Density-matrix conditions for a nine-site piece of the triangular lattice in the Hubbard model

The sites, with one orbital each, lie on a triangular grid:

   1       2
 3   4   5   6
   7   8
     9

The 14 nearest-neighbour bonds are 3–4–5–6, 7–8–9, 1–3, 1–4, 2–5, 2–6, 3–7, 4–7, 4–8, 5–8 and 7–9. The Hamiltonian is H = −t Σ hᵢⱼ + U Σ nᵢ↑nᵢ↓, where hᵢⱼ = Σσ (c†ᵢσ cⱼσ + h.c.) hops along a bond. Here t = 1 and U = 4, so energies are in units of t.

We bound E₀, the lowest energy of this finite lattice model with 10 electrons and any spin, by minimizing ⟨H⟩ under conditions that every two-electron density matrix obeys. The dual solutions are verified in interval arithmetic.

Bounds are rounded outwards (lower ones down, upper ones up). Gaps, gains and their percentages come from the printed numbers.

The one-electron levels are −3.522, −1.947, −1.242, 0, 0.575, 1, 1.480, 1.657 and 2, so 10 free electrons close a shell below a gap of 0.425. The best determinant found, with Sᶻ = 1, gives E₀ ≤ −2.139 and a Lanczos vector of spin 1 over 15,876 determinants gives E₀ ≤ −3.150, a correlation energy of 1.011.

Averaged over spin rotations and the symmetry (2↔6), the one- and two-electron density matrices have 1218 distinct entries, which fix ⟨H⟩ and are tied by ⟨Σnᵢ⟩ = 10 and ⟨c†c(Σnᵢ − 10)⟩ = 0. Condition D asks for ⟨A†A⟩ ≥ 0 for every combination A of products cc, which gives blocks of 45 singlet and 36 triplet pairs. Alone, it lets all 45 electron pairs take the ground state of two electrons with the one-body terms divided by 9. That energy is at least −0.6741 for a singlet and −0.6077 for a triplet, so E₀ ≥ 45×(−0.6741) = −30.3345. This puts 8.84 electrons in one orbital.

Q does the same for c†c†, and G for c†c less a constant, with 81 charge and 81 spin operators. T1 and T2 ask for ⟨A†A + AA†⟩ ≥ 0 with A made of ccc or of c†cc, in which three-electron terms cancel. Here their terms lie on at most two sites or on one of the 23 connected triples. Symmetry splits the blocks further.

conditions | largest block | seconds | E₀ ≥ | gap/correlation energy
DQ | 37 | 0.9 | −5.319 | 215%
DG | 65 | 1.5 | −4.425 | 126%
DQG | 65 | 1.6 | −3.886 | 73%
DQG + T1 | 98 | 2.6 | −3.735 | 58%
DQG + T2 terms within a bond | 83 | 2.1 | −3.876 | 72%
DQG + T2 terms on any two sites | 179 | 3.1 | −3.781 | 62%
DQG + T1 + T2 | 302 | 13 | −3.522 | 37%

The optima found violate the missing conditions by these lowest eigenvalues, for A with a unit vector of coefficients over distinct products of spin orbitals.

optimum | Q (singlet, triplet) | G (charge, spin) | T1 (spin ½, 3/2) | T2 (spin ½, 3/2)
D | −3.7, −3.7 | −7.2, −35 | −3.6, −3.4 | −28, −28
DQ | imposed | −0.33, −0.41 | −0.11, −0.059 | −0.41, −0.40
DG | −0.11, −0.031 | imposed | −0.078, −0.0062 | −0.11, −0.052
DQG | imposed | imposed | −0.051, ≥ 0 | −0.063, −0.037
DQG + T1 | imposed | imposed | imposed | −0.028, −0.034

A most violated T2 operator at the DQG optimum has 1%, 73% and 26% of its weight on one, two and three sites. Of the 0.364 that T1 and T2 gain together, T1 alone brings 41% and T2 within bonds 3%. Taking one block out of DQG lowers its unrounded bound by 0.406 for Q's singlets, 0.333 for G's spin block, 0.126 for D's singlets, 0.046 for Q's triplets and 0.045 for G's charge block, and by under 0.001 for D's triplets. Some of the uncertified optimal moments compare with the symmetry-averaged trial state's as follows.

moment | DQ | DQG | all five | trial state
⟨n₁⟩ | 1.168 | 1.136 | 1.139 | 1.108
⟨n₂⟩ | 1.107 | 1.147 | 1.138 | 1.200
⟨n₃⟩ | 1.103 | 1.107 | 1.112 | 1.105
⟨n₄⟩ | 1.077 | 1.064 | 1.065 | 1.065
⟨n₅⟩ | 1.081 | 1.079 | 1.081 | 1.050
⟨n₁↑n₁↓⟩ | 0.177 | 0.161 | 0.173 | 0.151
⟨n₂↑n₂↓⟩ | 0.126 | 0.173 | 0.176 | 0.219
⟨n₃↑n₃↓⟩ | 0.134 | 0.166 | 0.181 | 0.190
⟨n₄↑n₄↓⟩ | 0.126 | 0.158 | 0.176 | 0.196
⟨n₅↑n₅↓⟩ | 0.126 | 0.169 | 0.190 | 0.195
⟨h₁₃⟩ | 0.754 | 0.703 | 0.646 | 0.577
⟨h₁₄⟩ | 0.739 | 0.748 | 0.788 | 0.803
⟨h₂₅⟩ | 0.693 | 0.750 | 0.767 | 0.898
⟨h₂₆⟩ | 0.935 | 0.704 | 0.668 | 0.400
⟨h₃₄⟩ | 0.647 | 0.602 | 0.597 | 0.600
⟨S₁·S₃⟩ | −0.270 | −0.135 | −0.092 | −0.057
⟨S₁·S₄⟩ | −0.254 | −0.161 | −0.170 | −0.166
⟨S₂·S₅⟩ | −0.231 | −0.124 | −0.132 | −0.173
⟨S₂·S₆⟩ | −0.453 | −0.114 | −0.071 | 0.134
natural occupation 4 | 1.831 | 1.695 | 1.682 | 1.750
natural occupation 5 | 1.306 | 1.130 | 1.103 | 1.000
natural occupation 6 | 0.640 | 0.795 | 0.805 | 0.993
natural occupation 7 | 0.226 | 0.332 | 0.326 | 0.221

As U varies, the first three rungs give these lower bounds.

U | best determinant | trial spin | E₀ ≤ | DQ | DG | DQG | last gap/correlation energy
−4 | −25.040 | 0 | −26.316 | −117.450 | −26.955 | −26.716 | 31%
1 | −9.353 | 0 | −9.487 | −9.845 | −9.602 | −9.528 | 31%
2 | −6.681 | 1 | −7.039 | −8.086 | −7.563 | −7.320 | 78%
4 | −2.139 | 1 | −3.150 | −5.319 | −4.425 | −3.886 | 73%
8 | 3.675 | 1 | 2.627 | −0.704 | −0.011 | 1.270 | 129%
16 | 12.260 | 1 | 11.713 | 7.708 | 6.248 | 9.951 | 322%